The one-dimensional soft-Coulomb model of [H–H–He–H–H]²⁺

Four electrons on a continuous line repel by w(r) = 1/√(r² + 1), in atomic units. Fixed nuclei of charges 1, 1, 2, 1 and 1 at x = −6, −3, 0, 3 and 6 attract each with v(x) = −1/√((x + 6)² + 1) − 1/√((x + 3)² + 1) − 2/√(x² + 1) − 1/√((x − 3)² + 1) − 1/√((x − 6)² + 1). E is the lowest singlet, and E′ the second singlet. Nuclear repulsion is not included.

Bounds, including those on v and orbital energies, are rounded outwards (lower ones down, upper ones up). Gaps come from the printed numbers.

Cutting the line at ±14 with Neumann conditions can only lower E, and v ≥ −0.466 outside. With one, two, three or four electrons out there, their repulsion dropped and the rest bounded as below, the energy is at least −5.712 − 0.466 = −6.178, −4.346 − 2 × 0.466 = −5.278, −2.500 − 3 × 0.466 = −3.898 or −4 × 0.466 = −1.864. So a lower bound for |x| < 14 holds on the whole line, up to −6.178.

At the nuclei, v(0) = −1/√37 − 1/√10 − 2 − 1/√10 − 1/√37 = −2.961, v(3) = −1/√82 − 1/√37 − 2/√10 − 1 − 1/√10 = −2.224 and v(6) = −1/√145 − 1/√82 − 2/√37 − 1/√10 − 1 = −1.839. Inside the cuts, orbitals 1 to 6 have energies of at least −2.500, −2.031, −1.872, −1.641, −1.510, −1.328. Dropping w gives E ≥ −2 × 2.500 − 2 × 2.031 = −9.062.

A preliminary trial state gives E ≤ −6.8. Bazley's inequality w ≥ P[P(w + c)⁻¹P]⁻¹P − c holds for any projection P and shift c > 0. If P keeps the orbital products with energy under the cutoff −6.8 + 6c, all others stay at or above −6.8, and a finite matrix gives the bound. Projected singly, the pairs in the orbitals (1,1,2,2), even or odd under exchange, would trade means for harmonic means:
pair | number | ⟨w⟩ | 1/⟨1/(w + 0.02)⟩ − 0.02
(1,1) even | 1 | 0.720 | 0.637
(1,2) odd | 3 | 0.462 − 0.075 ≈ 0.387 | 0.335
(1,2) even | 1 | 0.462 + 0.075 ≈ 0.537 | 0.432
(2,2) even | 1 | 0.462 | 0.316
First order is about −9.062 + 0.720 + 3 × 0.387 + 0.537 + 0.462 ≈ −6.182. The cutoff −6.68 keeps 198 singlets and gives −6.827. The best trial state's main configurations in the first eight orbitals have these uncertified weights.
orbitals | energy | in that matrix's lowest state | in the best trial state
(1,1,2,4) | −2 × 2.500 − 2.031 − 1.641 = −8.672 | 0.2988 | 0.2962
(1,1,3,3) | −2 × 2.500 − 2 × 1.872 = −8.744 | 0.1761 | 0.1707
(1,1,3,5) | −2 × 2.500 − 1.872 − 1.510 = −8.382 | 0.1544 | 0.1511
(1,1,2,2) | −2 × 2.500 − 2 × 2.031 = −9.062 | 0.1291 | 0.1284
(1,1,4,4) | −2 × 2.500 − 2 × 1.641 = −8.282 | 0.1222 | 0.1213
(1,1,5,5) | −2 × 2.500 − 2 × 1.510 = −8.020 | 0.0347 | 0.0351
(1,1,2,6) | −2 × 2.500 − 2.031 − 1.328 = −8.359 | 0.0269 | 0.0269
all others | – | 0.0578 | 0.0703

Rayleigh–Ritz with walls at ±14 gives upper bounds, and gaps are relative to w's effect, 2.25.
c | cutoff | Neumann states | lower | upper | gap | time
0.02 | −6.68 | 198 | −6.827 | −6.809 | 0.80% | 0.096 s
0.15 | −5.9 | 551 | −6.8190 | −6.8135 | 0.24% | 0.27 s
0.3 | −5 | 1409 | −6.8165 | −6.8141 | 0.11% | 1.3 s
So −6.8165 ≤ E ≤ −6.8141. Removing electrons in turn (the least spin is lowest, by Lieb–Mattis) leaves [H–H–He–H–H]³⁺ in [−5.7105, −5.7094], costing 1.1036 to 1.1071, then [H–H–He–H–H]⁴⁺ in [−4.34529, −4.34527], costing 1.36411 to 1.36523, then [H–H–He–H–H]⁵⁺ in [−2.49995, −2.49994], costing 1.84532 to 1.84535.

The same method encloses the other state.
state | bound without w (inside the cuts) | main orbitals and weight | lower | upper | minus E
second singlet | −8.903 | (1,1,2,5), 46% | −6.6191 | −6.6158 | [0.1950, 0.2007]

Moving the five nuclei gives:
spacings | nuclear repulsion | that plus E | E′ − E
2, 2, 2, 2 | 6w(2) + 5w(4) + 2w(6) + w(8) = 4.3488 | [−3.8098, −3.8053] | [0.2819, 0.2922]
2.5, 2.5, 2.5, 2.5 | 6w(2.5) + 5w(5) + 2w(7.5) + w(10) = 3.5728 | [−3.8249, −3.8208] | [0.2207, 0.2308]
3, 3, 3, 3 | 6w(3) + 5w(6) + 2w(9) + w(12) = 3.02327 | [−3.7933, −3.7908] | [0.1950, 0.2007]
3.5, 3.5, 3.5, 3.5 | 6w(3.5) + 5w(7) + 2w(10.5) + w(14) = 2.6163 | [−3.7512, −3.7423] | [0.1501, 0.1664]
4.5, 4.5, 4.5, 4.5 | 6w(4.5) + 5w(9) + 2w(13.5) + w(18) = 2.0570 | [−3.666, −3.649] | [0.070, 0.103]
So along this path the total has a local minimum between (2, 2, 2, 2) and (3, 3, 3, 3).